Density-matrix bounds for lithioacetylene (LiCCH) as C2–C1–H bends, (8e, 8o)

The model geometry is linear, with these bond lengths in Å: C1–C2 1.23; Li–C2 1.89; C1–H 1.08. From there the angle C2–C1–H is set to θ = 90°, 105°, 120°, 135°, 150°, 165° and 180°, the two arms turning rigidly. At each point H is the Coulomb Hamiltonian of 8 electrons in the 8 natural orbitals of a ¹A′ CASSCF/cc-pVDZ solution, with 4 inner orbitals (4 a′) kept full. This finite model is defined by its integrals in double precision, and its lower bounds say nothing about the continuum.

Orbitals at 165° (Cs labels; main atomic weights):
1 (a′): σ(C1–C2); C2 2p 43%, C1 2s 34%
2 (a′): σ(C1–H); C1 2p 42%, H 1s 41%
3 (a″): π(C1–C2); C1 2p 52%, C2 2p 48%
4 (a′): in-plane π(C1–C2); C1 2p 51%, C2 2p 46%
5 (a′): in-plane π*(C1–C2); C2 2p 51%, C1 2p 45%
6 (a″): π*(C1–C2); C2 2p 51%, C1 2p 48%
7 (a′): σ*(C1–C2, C1–H); C1 2s 43%, H 1s 36%
8 (a′): σ*(C1–C2, C1–H); C1 2p 39%, C2 2s 20%, H 1s 19%

E(θ) is H's lowest singlet eigenvalue, in millihartree (mEh) from −83.696 hartree. The correlation energy will mean its depth below the restricted Hartree–Fock solution of H that is reached from Φ, the closed-shell determinant of these orbitals with most weight in that state. How do the lower bounds hold up along this path, and do MP2 or coupled cluster fall below them?

Energy bounds are rounded outwards (lower ones down, upper ones up), and MP2, CCSD and CCSD(T) energies towards E. The bounds' gaps, and the percentages that follow, come from the printed numbers.

⟨H⟩ is linear in the one- and two-electron density matrices (the moments), so its minimum under conditions that every state obeys is a lower bound, here certified in interval arithmetic. The minimizing moments are called the optimum. With annihilators a, occupations n = a†a and their total N, ⟨B†B⟩ ≥ 0 for any linear combination B of monomials aa (D), a†a† (Q) or a†a (G). For aaa (T1) or a†aa (T2), the three-electron terms cancel in ⟨B†B + BB†⟩ ≥ 0. The moments are spin-invariant, and obey the sum rules ⟨X(N − 8)⟩ = ⟨XS_z⟩ = 0 for X = 1 or a†a.

Full CI gives the trial state Ψ (¹A′), which is numerically exact, so the gaps below are the lower bounds' own slack.
θ | natural occupations | weight of Φ | correlation energy | E ≤
90° | 1.99 1.97 1.94 1.93 0.07 0.06 0.02 0.01 | 0.92 | 118 | −60.885
105° | 1.99 1.97 1.94 1.92 0.08 0.06 0.02 0.01 | 0.91 | 124 | −78.899
120° | 1.99 1.98 1.94 1.92 0.08 0.06 0.02 0.02 | 0.91 | 127 | −95.592
135° | 1.99 1.98 1.94 1.92 0.08 0.06 0.02 0.02 | 0.92 | 126 | −108.784
150° | 1.98 1.98 1.94 1.93 0.07 0.06 0.02 0.01 | 0.92 | 125 | −118.095
165° | 1.98 1.98 1.94 1.94 0.06 0.06 0.02 0.01 | 0.92 | 123 | −123.638
180° | 1.98 1.98 1.94 1.94 0.06 0.06 0.03 0.01 | 0.92 | 123 | −125.490

Lower bounds, with each gap as a share of the correlation energy:
θ | DQ | DQG | DQG+T1 | DQG+T1+T2
90° | −732 (569%) | −79.50 (16%) | −67.23 (5.4%) | −61.663 (0.66%)
105° | −729 (524%) | −96.43 (14%) | −84.90 (4.8%) | −79.733 (0.67%)
120° | −724 (495%) | −112.26 (13%) | −101.26 (4.5%) | −96.439 (0.67%)
135° | −722 (487%) | −124.62 (13%) | −114.13 (4.2%) | −109.615 (0.66%)
150° | −723 (484%) | −133.07 (12%) | −123.16 (4.1%) | −118.896 (0.64%)
165° | −725 (489%) | −137.96 (12%) | −128.47 (3.9%) | −124.411 (0.63%)
180° | −726 (488%) | −139.55 (11%) | −130.23 (3.9%) | −126.253 (0.62%)
mean seconds | 0.2 | 0.4 | 0.9 | 6.3

Next is the DQG optimum, uncertified. An eigenvalue is the least value of a condition's mean square over B with coefficients of norm 1 (– if above −10⁻⁵).
θ | DQG gap | largest difference from Ψ's occupations | T1 eigenvalue | T2 eigenvalue | gap closed by T1
90° | 18.615 | 0.013 | −0.011 | −0.015 | 66%
105° | 17.531 | 0.014 | −0.011 | −0.014 | 66%
120° | 16.668 | 0.015 | −0.0096 | −0.013 | 66%
135° | 15.836 | 0.014 | −0.0087 | −0.012 | 66%
150° | 14.975 | 0.012 | −0.0079 | −0.010 | 66%
165° | 14.322 | 0.0098 | −0.0076 | −0.0098 | 66%
180° | 14.06 | 0.0088 | −0.0071 | −0.0097 | 66%

At 90°, where the DQG gap is largest in mEh, Ψ has the leading weights |22220000⟩ 0.922, |22111100⟩ 0.017, |22202000⟩ 0.016 (digits are occupations of that point's natural orbitals, in order). The DQG optimum violates T2, for example on orbitals 3 [π(C1–C2)], 4 [in-plane π(C1–C2)], 5 [in-plane π*(C1–C2)] and 6 [π*(C1–C2)]. Take B₁ = a†₅↓a₆↑a₄↑ and B₂ = a†₄↓a₄↑a₃↑ (braces are anticommutators).
rounded mean of | Ψ | DQG
{B₁†, B₁} = n₄↑(1−n₅↓)n₆↑ + (1−n₄↑)n₅↓(1−n₆↑) = n₅↓ − n₄↑n₅↓ + n₄↑n₆↑ − n₅↓n₆↑ | 0.0353 | 0.0357
{B₂†, B₂} = n₃↑n₄↑(1−n₄↓) + (1−n₃↑)(1−n₄↑)n₄↓ | 0.0072 | 0.0032
{B₁†, B₂} = −[n₄↑ + (1−n₄↑)]a†₄↓a†₆↑a₅↓a₃↑ = −a†₄↓a†₆↑a₅↓a₃↑ | −0.0125 | −0.0137
In the last column the cross term's size exceeds the Cauchy–Schwarz limit √(0.0357×0.0032) = 0.0107. For B = B₁ + 2B₂, ⟨B†B + BB†⟩ = 0.0357 + 4×0.0032 − 4×0.0137 = −0.0063, against 0.0141 in Ψ. Alone, this 2×2 block gives E ≥ −79.44, closing 0.3% of the gap.

That optimum also violates T1, for example on orbitals 2 [σ(C1–C2, C1–H)], 4 [in-plane π(C1–C2)], 5 [in-plane π*(C1–C2)] and 7 [σ*(C1–H)]. Take B₁ = a₇↑a₅↑a₂↓ and B₂ = a₅↓a₅↑a₄↑.
rounded mean of | Ψ | DQG
{B₁†, B₁} = n₂↓n₅↑n₇↑ + (1−n₂↓)(1−n₅↑)(1−n₇↑) = 1 − n₂↓ − n₅↑ − n₇↑ + n₂↓n₅↑ + n₂↓n₇↑ + n₅↑n₇↑ | 0.0061 | 0.0051
{B₂†, B₂} = n₄↑n₅↑n₅↓ + (1−n₄↑)(1−n₅↑)(1−n₅↓) | 0.0043 | 0.0014
{B₁†, B₂} = [n₅↑ + (1−n₅↑)]a†₂↓a†₇↑a₅↓a₄↑ = a†₂↓a†₇↑a₅↓a₄↑ | 0.0018 | 0.0047
In the last column the cross term's size exceeds the Cauchy–Schwarz limit √(0.0051×0.0014) = 0.0027. For B = B₁ − B₂, ⟨B†B + BB†⟩ = 0.0051 + 0.0014 − 2×0.0047 = −0.0029, against 0.0068 in Ψ. Alone, this 2×2 block gives E ≥ −79.45, closing 0.3% of the gap.

At 165°, Ψ has the leading weights |22220000⟩ 0.922, |22111100⟩ 0.018, |22202000⟩ 0.016. The DQG optimum violates T1, for example on orbitals 2 [σ(C1–H)], 5 [in-plane π*(C1–C2)] and 7, 8 [σ*(C1–C2, C1–H)]. Take B₁ = a₈↑a₅↑a₂↑ and B₂ = a₇↑a₅↑a₂↑.
rounded mean of | Ψ | DQG
{B₁†, B₁} = n₂↑n₅↑n₈↑ + (1−n₂↑)(1−n₅↑)(1−n₈↑) = 1 − n₂↑ − n₅↑ − n₈↑ + n₂↑n₅↑ + n₂↑n₈↑ + n₅↑n₈↑ | 0.0065 | 0.0031
{B₂†, B₂} = n₂↑n₅↑n₇↑ + (1−n₂↑)(1−n₅↑)(1−n₇↑) | 0.0042 | 0.0021
{B₁†, B₂} = [n₂↑n₅↑ − (1−n₂↑)(1−n₅↑)]a†₈↑a₇↑ = −(1 − n₂↑ − n₅↑)a†₈↑a₇↑ | −0.0038 | −0.0038
In the last column the cross term's size exceeds the Cauchy–Schwarz limit √(0.0031×0.0021) = 0.0026. For B = B₁ + B₂, ⟨B†B + BB†⟩ = 0.0031 + 0.0021 − 2×0.0038 = −0.0024, against 0.0031 in Ψ. Alone, this 2×2 block gives E ≥ −137.90, closing 0.4% of the gap.

That optimum also violates T2, for example on orbitals 2 [σ(C1–H)], 4 [in-plane π(C1–C2)], 5 [in-plane π*(C1–C2)] and 8 [σ*(C1–C2, C1–H)]. Take B₁ = a†₂↓a₈↑a₄↑ and B₂ = a†₂↓a₅↑a₂↑.
rounded mean of | Ψ | DQG
{B₁†, B₁} = (1−n₂↓)n₄↑n₈↑ + n₂↓(1−n₄↑)(1−n₈↑) = n₂↓ − n₂↓n₄↑ − n₂↓n₈↑ + n₄↑n₈↑ | 0.0314 | 0.0343
{B₂†, B₂} = n₂↑(1−n₂↓)n₅↑ + (1−n₂↑)n₂↓(1−n₅↑) | 0.0027 | 0.0009
{B₁†, B₂} = [(1−n₂↓) + n₂↓]a†₄↑a†₈↑a₅↑a₂↑ = a†₄↑a†₈↑a₅↑a₂↑ | 0.0067 | 0.0090
In the last column the cross term's size exceeds the Cauchy–Schwarz limit √(0.0343×0.0009) = 0.0056. For B = B₁ − 3B₂, ⟨B†B + BB†⟩ = 0.0343 + 9×0.0009 − 6×0.0090 = −0.0116, against 0.0155 in Ψ. Alone, this 2×2 block gives E ≥ −137.90, closing 0.4% of the gap.

At 180°, Ψ has the leading weights |22220000⟩ 0.923, |22111100⟩ 0.018, |22022000⟩ 0.015. The DQG optimum violates T1, for example on orbitals 2 [σ(C1–H)] and 7, 8 [σ*(C1–C2, C1–H)]. Take B₁ = a₈↓a₈↑a₂↑ and B₂ = a₇↓a₇↑a₂↑.
rounded mean of | Ψ | DQG
{B₁†, B₁} = n₂↑n₈↑n₈↓ + (1−n₂↑)(1−n₈↑)(1−n₈↓) = 1 − n₂↑ − n₈↑ − n₈↓ + n₂↑n₈↑ + n₂↑n₈↓ + n₈↑n₈↓ | 0.0067 | 0.0056
{B₂†, B₂} = n₂↑n₇↑n₇↓ + (1−n₂↑)(1−n₇↑)(1−n₇↓) | 0.0036 | 0.0001
{B₁†, B₂} = [n₂↑ + (1−n₂↑)]a†₈↑a†₈↓a₇↓a₇↑ = a†₈↑a†₈↓a₇↓a₇↑ | 0.0026 | 0.0037
In the last column the cross term's size exceeds the Cauchy–Schwarz limit √(0.0056×0.0001) = 0.0007. For B = B₁ − 2B₂, ⟨B†B + BB†⟩ = 0.0056 + 4×0.0001 − 4×0.0037 = −0.0088, against 0.0107 in Ψ. Alone, this 2×2 block, the better of two tried, gives E ≥ −139.41, closing 1.0% of the gap.

MP2, CCSD (iterated from the CISD amplitudes) and CCSD(T) are floating-point values for the same H, on the restricted Hartree–Fock solution that Φ relaxes to.
θ | HOMO–LUMO gap (hartree) | MP2 | CCSD | CCSD(T)
90° | 0.63 | −46.3 | −58.6 | −59.88
105° | 0.61 | −64.3 | −76.6 | −77.73
120° | 0.61 | −81.9 | −93.60 | −94.33
135° | 0.63 | −96.0 | −106.99 | −107.53
150° | 0.67 | −105.8 | −116.50 | −116.89
165° | 0.70 | −111.5 | −122.16 | −122.48
180° | 0.72 | −113.5 | −124.04 | −124.35
All the values shown lie above the upper bounds, and so above E.

One point's lower bound and another's upper bound enclose E(90°) − E(180°), which the trial energies put at 64.605.
conditions | at least | at most | width over that
DQG | −79.50 − (−125.490) = 45.99 | −60.885 − (−139.55) = 78.665 | 51%
DQG+T1 | −67.23 − (−125.490) = 58.26 | −60.885 − (−130.23) = 69.345 | 17%
DQG+T1+T2 | −61.663 − (−125.490) = 63.827 | −60.885 − (−126.253) = 65.368 | 2.4%
DQG+T1+T2 proves that 180° is the lowest of these points in this orbital space, whereas DQG+T1 cannot rule out 165°.